Magnetization steps of spins 1 on a ring of 4 linked triangles

All 12 sites have spin s = 1. H = Σ J Sᵢ·Sⱼ over 16 bonds:
J = 4 on 1–2, 1–3, 2–3, 4–5, 4–6, 5–6, 7–8, 7–9, 8–9, 10–11, 10–12, 11–12
J = 3 on 1–12, 3–4, 6–7, 9–10
Bound the lowest energy E(S) of each total spin. With M the total Sᶻ, which M are provably the ground state's in H − hM?

Bounds on E(S) are rounded outwards (lower ones down, upper ones up). Gaps, steps and percentages come from the printed numbers.

The polarized state has E(12) = 12×4 + 4×3 = 60. A magnon Σ uᵢS⁻ᵢ lowers this by ε if εuᵢ = Σⱼ J sⱼ(uᵢ − uⱼ). Here Σⱼ J sⱼ is 11 on {1,3,4,6,7,9,10,12} and 8 on {2,5,8,11}, which leads to ε(ε − 12)⁴(ε − 18)(ε² − 18ε + 24)²(ε² − 18ε + 48) = 0. The largest ε is 18. With each spin split into 2s spins 1/2, magnons are bosons whose hard cores and SᶻSᶻ repulsion (J > 0) only raise the energy, so E(12 − k) ≥ 60 − 18k, and ε is the saturation field. A mode with this ε has u = 1 on {1,4,7,10} and −1 on {3,6,9,12}, and 0 elsewhere.

For S = 4, split H − 4M into solvable pieces, whose minima add up to a lower bound. S(A) sums the spins on the sites A, and a ⊗ b → c gives the sizes of two spins and of their sum. M′ is a piece's own M:
  3 S₁·S₁₂ is least at 1 ⊗ 1 → 0: 3×(−2) = −6; likewise S₃·S₄, S₆·S₇ and S₉·S₁₀
  2 S(1,2,3)² − 4M′ is least at spin 0: 2×0 − 4×0 = 0; likewise S(4,5,6)², S(7,8,9)² and S(10,11,12)²
The pieces' fields total 4 on every site. Subtract the squares' s(s+1) terms, 48. The sum is −4×6 − 48 = −72, so at M = S, E(S) ≥ −72 + 4S.

A moment bound minimizes ⟨H⟩ requiring only ⟨O†O⟩ ≥ 0 for spin polynomials O of a given degree (at degree 3, scalars and vectors on connected sites), and that S² acts as S(S+1) in the moments used. From degree 2 it also uses two facts about a sector's lowest state: ⟨[H, Sᵢ·Sⱼ×Sₖ]⟩ = 0, and ⟨[O, [H, O]]⟩ ≥ 0 for O = Σ c Sᵢ·Sⱼ. At S = 4 the sizes are 12 (<0.1 s), 321 (0.3 s) and 809 (0.9 s) moments. Certified bounds on E(S), with the pieces retuned for each S:
S | multiplets | magnons ≥ | pieces ≥ | degree 1 ≥ | degree 2 ≥ | degree 3 ≥ | trial ≤
11 | 11 | 42.00 | 42.00 | 6.75 | 40.93 | 41.98 | 42.00
10 | 66 | 24.00 | 24.00 | −8.25 | 23.58 | 24.70 | 24.91
9 | 274 | 6.00 | 6.00 | −21.50 | 7.95 | 9.06 | 9.46
8 | 869 | −12.00 | −12.00 | −33.01 | −5.97 | −4.82 | −4.22
7 | 2211 | −30.00 | −23.00 | −42.75 | −18.18 | −17.04 | −16.28
6 | 4642 | −48.00 | −34.00 | −50.75 | −28.68 | −27.61 | −26.73
5 | 8162 | −66.00 | −45.00 | −57.01 | −37.46 | −36.51 | −35.49
4 | 12,078 | −84.00 | −56.00 | −62.01 | −44.44 | −43.64 | −42.96
3 | 14,938 | −102.00 | −60.00 | −66.01 | −49.50 | −48.50 | −46.81
2 | 15,026 | −120.00 | −64.00 | −69.01 | −53.09 | −52.09 | −50.59
1 | 11,298 | −138.00 | −68.00 | −71.01 | −55.36 | −54.37 | −53.40
0 | 4213 | −156.00 | −72.00 | −72.01 | −56.40 | −55.18 | −54.75

Relative to the spectrum's width, about 60 + 54.75 = 114.75, the worst gaps to the trial energies are 88% for magnons (at S = 0), 15% for pieces (at S = 0), 31% for degree 1 (at S = 11), 2.3% for degree 2 (at S = 3) and 1.5% for degree 3 (at S = 3).

M = S is lowest wherever its trial energy − hS is below the lower bound − hS′ of every other spin S′. That proves these steps below saturation:
  M = 0 between h = 0 and −54.37 + 54.75 = 0.38
  M = 4 between h = −42.96 + 48.5 = 5.54 and −36.51 + 42.96 = 6.45
  M = 7 between h = −16.28 + 27.61 = 11.33 and −4.82 + 16.28 = 11.46
  M = 8 between h = −4.22 + 17.04 = 12.82 and 9.06 + 4.22 = 13.28
  M = 9 between h = 9.46 + 4.82 = 14.28 and 24.7 − 9.46 = 15.24
  M = 10 between h = 24.91 − 9.06 = 15.85 and 42 − 24.91 = 17.09
  M = 11 between h = 42 − 24.7 = 17.3 and 60 − 42 = 18
The widest of these, at 5/6 of the full M, spans 6.9% of the saturation field. The table leaves M = 1, 2, 3, 5 and 6 undecided.